Sharing out the kinetic energy in H₆⁵⁺ as a trigonal antiprism

Nuclei 1–3 (charge 1) are at height z = 1.25, 1.5 from the z axis, at azimuths 0°, 120° and 240°; nuclei 4–6 (charge 1) are at height z = −1.25, 1.5 from the z axis, at azimuths 60°, 180° and 300°. They are held fixed. An electron in ℝ³, at distances r₁, …, r₆ from them, has H = −½Δ − 1/r₁ − … − 1/r₆ in atomic units. How well do fragments of fewer than 6 nuclei bound its ground energy E from below?

Bounds are rounded outwards (lower ones down, upper ones up), and distances before "or more" down. Gaps, and the percentages of them closed, come from the printed bounds.

The point group D₃d makes all 6 sites equivalent. The distances are
site | to 1 | to 2 | to 3 | to 4 | to 5 | to 6
1 | 0 | 2.60 | 2.60 | 2.92 | 3.91 | 2.92

If H is an average of Hamiltonians with charges on fewer sites, E is at least the average of their ground energies, since H's ground state is a trial state for each of these fragments. If each fragment's weight is shared among its images under D₃d, it's enough to match the total charge 6 on {1–6}. Single atoms do best with charge 6 each, which gives E ≥ −18. For more sites, a search with linear programs picks weights, and charges in steps of 0.5. Pairs are certified in spheroidal coordinates, larger fragments by Birman–Schwinger.

With nearest-neighbour pairs:
−½Δ − 3/r₁ − 3/r₂ (sites 2.60 apart) ≥ −5.682, weight 1
Its images average to H, so E ≥ −5.682.

With all pairs:
−½Δ − 3/r₁ − 3/r₅ (sites 3.91 apart) ≥ −5.270, weight 1
Its images average to H, so E ≥ −5.270.

With triples:
−½Δ − 2/r₁ − 2/r₂ − 2/r₅ (sites 2.60, 3.91, 2.92 apart) ≥ −3.528, weight 1
Its images average to H, so E ≥ −3.528.

With quadruples:
−½Δ − 1.5/r₁ − 1.5/r₂ − 1.5/r₅ − 1.5/r₆ (sites 2.60, 3.91, 2.92, 2.92, 3.91, 2.60 apart) ≥ −2.840, weight 1
Its images average to H, so E ≥ −2.840.

With quintuples:
−½Δ − 1/r₁ − 1/r₂ − 1/r₃ − 1/r₄ − 1/r₅ (sites 2.59 or more apart) ≥ −2.196, weight 1/2
−½Δ − 1.5/r₁ − 1/r₂ − 1.5/r₃ − 1.5/r₄ − 1.5/r₅ ≥ −3.286, weight 1/2
The charges add up: (1/2)(5) + (1/2)(7) = 6 on {1–6}. So E ≥ −(1/2)(2.196) − (1/2)(3.286) ≥ −2.741.

All 6 nuclei together, with 18 Sturmian shells each, give −2.6072 ≤ E ≤ −2.6056 in 2.1 s. Gaps are measured from −2.6056.
fragments | site sets tried | lower | gap/(−E) | previous gap closed | added time
atoms | 1 | −18 | 591% | – | –
nearest-neighbour pairs | 1 | −5.682 | 118% | 80% | 80 ms
all pairs | 3 | −5.270 | 102% | 13% | 0.1 s
triples | 3 | −3.528 | 35% | 65% | 4.2 s
quadruples | 3 | −2.840 | 9.0% | 75% | 8.6 s
quintuples | 1 | −2.741 | 5.2% | 42% | 4.4 s

By weight, the chosen pairs are 3.91 apart, against 2.99 over all 15 pairs. Searching again without one pair and its equivalents takes −5.270 to −5.543 for {1,5}. The pair bound lets each fragment choose its own state, with these uncertified moments:
state | ⟨−½Δ⟩ | ⟨1/r⟩ at 1–6
{1,5}, charges 3, 3 | 4.49 | 1.63
all 6 | 0.44 | 0.508
On average they pay 4.49 of kinetic energy for 9.76 of attraction, where the real state pays 0.44 for 3.0.

The nuclei repel by at least 5.135, so the −5.270 from all pairs, unlike the atoms' bound, puts this geometry above −0.5, the energy of hydrogen and 5 distant bare nuclei.